The curvature of the energy in N for hard-core bosons on a graph of five sites and five bonds

The bonds ⟨ij⟩ are 1–2, 1–3, 2–4, 3–4, 4–5. N bosons, at most one to a site, have H = Σ [V nᵢnⱼ − t(bᵢ†bⱼ + bⱼ†bᵢ)]. With E(N) the lowest eigenvalue, is G = E(N + 1) + E(N − 1) − 2E(N) positive?
  (a) N = 2; t = 1; V = 1 on 2–4, 3–4 and −1 elsewhere
  (b) N = 2; t = 1; V = −1

Bounds are rounded outwards (lower ones down, upper ones up). Percentages come from the rounded numbers as printed.

(a) Take N = 1. No off-diagonal element is positive, so by Perron–Frobenius some ground state is nonnegative and has every symmetry. Up to the site permutation (2 3), the amplitudes (with their weights) are ψ₁ on 10000 (1), ψ₂ on 01000 (2), ψ₃ on 00010 (1), ψ₄ on 00001 (1). The weight w counts the configurations that share an amplitude. H is symmetric for the squared norm Σ wψ², and ⟨H⟩ = Σ wψ(Hψ)/Σ wψ². On the amplitudes, H acts as
  (Hψ)₁ = −2ψ₂
  (Hψ)₂ = −ψ₁ − ψ₃
  (Hψ)₃ = −2ψ₂ − ψ₄
  (Hψ)₄ = −ψ₃
For any positive ψ, the lowest level is a weighted average of the entry-by-entry ratios Hψ/ψ, as the overlap of ψ with that nonnegative ground state shows. So the least ratio is a lower bound (Barta), while ⟨H⟩ is an upper bound. ψ = (28, 30, 36, 17) gives Hψ = (−60, −64, −77, −36), with ratios of about −2.14, −2.13, −2.14, −2.12. The least gives E(1) ≥ −15/7 ≥ −2.1429, and ⟨H⟩ = (−1680 − 3840 − 2772 − 612)/(784 + 1800 + 1296 + 289) = −8904/4169 ≤ −2.1357.

Take N = 2. The amplitudes (with their weights) are ψ₁ on 11000 (2), ψ₂ on 10010 (1), ψ₃ on 10001 (1), ψ₄ on 01100 (1), ψ₅ on 01010 (2), ψ₆ on 01001 (2), ψ₇ on 00011 (1). Now
  (Hψ)₁ = −ψ₁ − ψ₂ − ψ₄
  (Hψ)₂ = −2ψ₁ − ψ₃ − 2ψ₅
  (Hψ)₃ = −ψ₂ − 2ψ₆
  (Hψ)₄ = −2ψ₁ − 2ψ₅
  (Hψ)₅ = −ψ₂ − ψ₄ + ψ₅ − ψ₆
  (Hψ)₆ = −ψ₃ − ψ₅ − ψ₇
  (Hψ)₇ = −2ψ₆ − ψ₇
ψ = (28, 35, 21, 29, 19, 17, 15) gives Hψ = (−92, −115, −69, −94, −62, −55, −49), with ratios of about −3.29, −3.29, −3.29, −3.24, −3.26, −3.24, −3.27. The least gives E(2) ≥ −23/7 ≥ −3.2858, and ⟨H⟩ = (−5152 − 4025 − 1449 − 2726 − 2356 − 1870 − 735)/(1568 + 1225 + 441 + 841 + 722 + 578 + 225) ≤ −3.2701.

Take N = 3. The amplitudes (with their weights) are ψ₁ on 11100 (1), ψ₂ on 11010 (2), ψ₃ on 11001 (2), ψ₄ on 10011 (1), ψ₅ on 01110 (1), ψ₆ on 01101 (1), ψ₇ on 01011 (2). Now
  (Hψ)₁ = −2ψ₁ − 2ψ₂
  (Hψ)₂ = −ψ₁ − ψ₃ − ψ₅
  (Hψ)₃ = −ψ₂ − ψ₃ − ψ₄ − ψ₆
  (Hψ)₄ = −2ψ₃ − ψ₄ − 2ψ₇
  (Hψ)₅ = −2ψ₂ + 2ψ₅ − ψ₆
  (Hψ)₆ = −2ψ₃ − ψ₅ − 2ψ₇
  (Hψ)₇ = −ψ₄ − ψ₆
ψ = (18, 15, 27, 32, 10, 26, 16) gives Hψ = (−66, −55, −100, −118, −36, −96, −58), with ratios of about −3.67, −3.67, −3.70, −3.69, −3.6, −3.69, −3.625. The least gives E(3) ≥ −100/27 ≥ −3.7038, and ⟨H⟩ = (−1188 − 1650 − 5400 − 3776 − 360 − 2496 − 1856)/(324 + 450 + 1458 + 1024 + 100 + 676 + 512) = −8363/2272 ≤ −3.6808.

Hence G ≥ −3.7038 − 2.1429 − 2·(−3.2701) = 0.6935 and G ≤ −3.6808 − 2.1357 − 2·(−3.2858) = 0.7551, a range of 8.5% of the uncertified numerical value 0.724. So G > 0, and at any chemical potential μ strictly between −1.1272 and −0.4337, E − μN is lower at N = 2 than at 1 or 3.

(b) Take N = 1. Up to the site permutation (2 3), the amplitudes (with their weights) are ψ₁ on 10000 (1), ψ₂ on 01000 (2), ψ₃ on 00010 (1), ψ₄ on 00001 (1). Now
  (Hψ)₁ = −2ψ₂
  (Hψ)₂ = −ψ₁ − ψ₃
  (Hψ)₃ = −2ψ₂ − ψ₄
  (Hψ)₄ = −ψ₃
ψ = (28, 30, 36, 17) gives Hψ = (−60, −64, −77, −36), with ratios of about −2.14, −2.13, −2.14, −2.12. The least gives E(1) ≥ −15/7 ≥ −2.1429, and ⟨H⟩ = (−1680 − 3840 − 2772 − 612)/(784 + 1800 + 1296 + 289) = −8904/4169 ≤ −2.1357.

Take N = 2. The amplitudes (with their weights) are ψ₁ on 11000 (2), ψ₂ on 10010 (1), ψ₃ on 10001 (1), ψ₄ on 01100 (1), ψ₅ on 01010 (2), ψ₆ on 01001 (2), ψ₇ on 00011 (1). Now
  (Hψ)₁ = −ψ₁ − ψ₂ − ψ₄
  (Hψ)₂ = −2ψ₁ − ψ₃ − 2ψ₅
  (Hψ)₃ = −ψ₂ − 2ψ₆
  (Hψ)₄ = −2ψ₁ − 2ψ₅
  (Hψ)₅ = −ψ₂ − ψ₄ − ψ₅ − ψ₆
  (Hψ)₆ = −ψ₃ − ψ₅ − ψ₇
  (Hψ)₇ = −2ψ₆ − ψ₇
ψ = (23, 33, 18, 29, 29, 16, 12) gives Hψ = (−85, −122, −65, −104, −107, −59, −44), with ratios of about −3.70, −3.70, −3.61, −3.59, −3.69, −3.69, −3.67. The least gives E(2) ≥ −122/33 ≥ −3.6970, and ⟨H⟩ = (−3910 − 4026 − 1170 − 3016 − 6206 − 1888 − 528)/(1058 + 1089 + 324 + 841 + 1682 + 512 + 144) ≤ −3.6715.

Take N = 3. The amplitudes (with their weights) are ψ₁ on 11100 (1), ψ₂ on 11010 (2), ψ₃ on 11001 (2), ψ₄ on 10011 (1), ψ₅ on 01110 (1), ψ₆ on 01101 (1), ψ₇ on 01011 (2). Now
  (Hψ)₁ = −2ψ₁ − 2ψ₂
  (Hψ)₂ = −ψ₁ − 2ψ₂ − ψ₃ − ψ₅
  (Hψ)₃ = −ψ₂ − ψ₃ − ψ₄ − ψ₆
  (Hψ)₄ = −2ψ₃ − ψ₄ − 2ψ₇
  (Hψ)₅ = −2ψ₂ − 2ψ₅ − ψ₆
  (Hψ)₆ = −2ψ₃ − ψ₅ − 2ψ₇
  (Hψ)₇ = −ψ₄ − ψ₆ − 2ψ₇
ψ = (26, 33, 24, 25, 36, 27, 20) gives Hψ = (−118, −152, −109, −113, −165, −124, −92), with ratios of about −4.54, −4.61, −4.54, −4.52, −4.58, −4.59, −4.6. The least gives E(3) ≥ −152/33 ≥ −4.6061, and ⟨H⟩ = (−3068 − 10032 − 5232 − 2825 − 5940 − 3348 − 3680)/(676 + 2178 + 1152 + 625 + 1296 + 729 + 800) ≤ −4.5768.

Hence G ≥ −4.6061 − 2.1429 − 2·(−3.6715) = 0.594 and G ≤ −4.5768 − 2.1357 − 2·(−3.697) = 0.6815, a range of 14% of the numerical value 0.631. So G > 0, and at any chemical potential μ strictly between −1.5286 and −0.9346, E − μN is lower at N = 2 than at 1 or 3.